Second-order bounds on the C6–C1 spin correlation in o-xylylene

o-Xylylene, C₈H₈, is the planar ring C(CH₂)–C(CH₂)–CH–CH–CH–CH, numbered 1 to 6 in that order, with C7 on C1 and C8 on C2. The ring atoms lie on a circle in the yz plane, with z pointing from its centre to the middle of C1–C2 and numbers increasing from +z towards +y, and outside bonds are radial (120° angles within substituents). Its bonds, and their symmetric copies, are C1–C2 = 1.52, C2–C3 = 1.46, C3–C4 = 1.36, C4–C5 = 1.45, C1–C7 = 1.36 and C–H = 1.09 Å. Ĥ is the Coulomb Hamiltonian of 8 π electrons (48 more are frozen) in 8 orbitals: π₁² π₂² π₃² π₄² of Hartree–Fock (RHF) in cc-pVDZ, and the 4 virtual π combinations closest to the STO-3G space. Its rounded integrals define a finite-basis problem, not the continuum one. Energies are in Eh, with totals counted from E(RHF) = −307.559 Eh. The Fock levels are π₁ −0.504 (18% each on C1 and C2), π₂ −0.387 (19% each on C3 and C6), π₃ −0.386 (21% each on C4 and C5), π₄ −0.261 (22% each on C7 and C8), π₅ 0.143 (21% each on C7 and C8), π₆ 0.299 (20% each on C3 and C6), π₇ 0.301 (21% each on C4 and C5) and π₈ 0.472 (19% each on C1 and C2). Percentages are uncertified weights of orbitals on atoms and, below, of vectors in excitations i → a of the RHF determinant (only the largest are listed).

ψ is the lowest of 900 ¹A₁ states (in C₂v), and A is the C6–C1 spin correlation, the scalar product of the π spins on the two atoms, averaged over its C₂v images. Operators are projected on these states. Atomic orbitals are the valence STO-3G functions, projected on the active orbitals and Löwdin-orthogonalized. Enclose ⟨A⟩ in ψ with a width quadratic in the error of the trial states φ: configuration interaction truncated by excitation rank. A sharp floor under the second level may be used. Bounds are rounded outwards. Widths are taken from the printed bounds; other table entries, intermediate steps and diagnostics use unrounded values.

As exceptions, shares of the width and ratios quoted in the text come from the printed numbers. The bound s on the sine of φ's angle to ψ is rounded up.

On the ¹A₁ states, verified factorizations give A₋ = −0.75 ≤ A ≤ A₊ = 0.25. The second ¹A₁ level (31% π₄² → π₅²), rounded down, is β = 0.146. A verified Cholesky factorization of Ĥ − β plus a rank-one term proves that only ψ lies below it (this step needs the whole matrix, and is not timed below). Let E and a be the means in φ, r = (Ĥ − E)φ, σ = ‖r‖ and f = (A − a)φ. By Temple and Eckart, the sine of φ's angle to ψ is at most s = σ/√(σ² + (β − E)²).

For x ⊥ φ, subtracting [Ĥ, |x⟩⟨φ| − |φ⟩⟨x|] from A leaves ⟨A⟩ unchanged since ψ is an eigenstate (the hypervirial theorem). In φ, the mean becomes a′ = a − 2⟨r, x⟩ and the spread ρ = ‖f − Kx‖, where K is Ĥ − E projected off φ. Splitting ψ along and across φ then puts ⟨A⟩ between a′ ∓ 2sρ + s²(A∓ − a′ ∓ 2σ‖x‖), and solving Kx ≈ f removes the term linear in s.

CISDTQ5 has E = −0.1031 and σ = 0.02431, so s = 0.02431/√(0.02431² + 0.2491²) ≈ 0.0972. It has a = −0.0699, ‖f‖ = 0.2406 and ⟨r, f⟩ = 0.000103. On f, K has mean 0.52332 and root mean square 0.59671, so the best multiple is x = (0.52332/0.59671²) f = 1.47 f, with ρ = 0.2406×√(1 − (0.52332/0.59671)²) ≈ 0.116. With x minimizing ρ among m vectors f, Kf, …:
m | ms | ρ | ‖x‖ | a′ | 2sρ | lower | upper
0 | – | 0.241 | 0 | −0.0699 | 0.0467 | −0.13 | −0.02
1 | 5 | 0.116 | 0.354 | −0.0702 | 0.0224 | −0.100 | −0.044
2 | 12 | 0.0542 | 0.538 | −0.0702 | 0.0105 | −0.088 | −0.056
4 | 21 | 0.0175 | 0.615 | −0.0702 | 0.00339 | −0.081 | −0.063
8 | 32 | 0.00248 | 0.632 | −0.0702 | 0.000482 | −0.078 | −0.066
16 | 47 | 1.90×10⁻⁵ | 0.632 | −0.0702 | 3.69×10⁻⁶ | −0.077 | −0.066

At m = 8 the bounds are −0.0702 − 0.000482 − 0.00943×(0.680 + 0.031) and −0.0702 + 0.000482 + 0.00943×(0.320 + 0.031). The two terms in ρ are then 8.0% of the width, against 85% at m = 0. The last x is 10% π₄² → π₅², 7.4% π₃ π₄ → π₅ π₇ and 6.4% π₁ → π₅, and its largest contributions to a′ − a are −0.00010 (π₁ π₂ π₃² π₄² → π₅² π₆ π₇² π₈), −6.7×10⁻⁵ (π₂² π₃² π₄² → π₅² π₆² π₇²) and −4.3×10⁻⁵ (π₁² π₂² π₃ π₄ → π₅ π₆² π₇ π₈²).

Diagonalization gives −0.07021, from which these errors are counted. Each row uses the first m within 15% of its best width, and the last column divides its width by 0.0280, the distance from RHF's −0.0422 to the uncertified true −0.0702 (A₋ or A₊ marks a bound no better than that):
φ | dimension | σ | s | error of a | of the last a′ | width at m = 0 | m used | lower | upper | relative width
RHF | 1 | 0.271 | 0.881 | 0.028 | −0.0026 | 1.0 | 0 | A₋ | A₊ | 36
CISD | 81 | 0.111 | 0.419 | 0.0055 | 0.00054 | 0.57 | 4 | −0.23 | 0.03 | 9.3
CISDT | 289 | 0.108 | 0.409 | 0.0063 | 0.00049 | 0.55 | 4 | −0.23 | 0.03 | 9.3
CISDTQ | 611 | 0.0265 | 0.106 | 0.00014 | 1.5×10⁻⁶ | 0.12 | 8 | −0.079 | −0.065 | 0.50
CISDTQ5 | 819 | 0.0243 | 0.0972 | 0.00027 | 5.0×10⁻⁶ | 0.11 | 8 | −0.078 | −0.066 | 0.43
CISDTQ56 | 891 | 0.00316 | 0.0127 | −1.2×10⁻⁶ | −9.1×10⁻⁸ | 0.013 | 16 | −0.07033 | −0.07015 | 0.0064

For RHF the commutator gains less than 15%. From CISD to CISDTQ56, s falls 33-fold, the plain width 44-fold and the corrected one 1400-fold. The RHF value, −0.042205, is first excluded by CISDTQ, and CISDTQ56 proves that correlation in this space lowers ⟨A⟩ by 0.02794 to 0.02813. ⟨A⟩ is negative, as CISDTQ is the first to prove.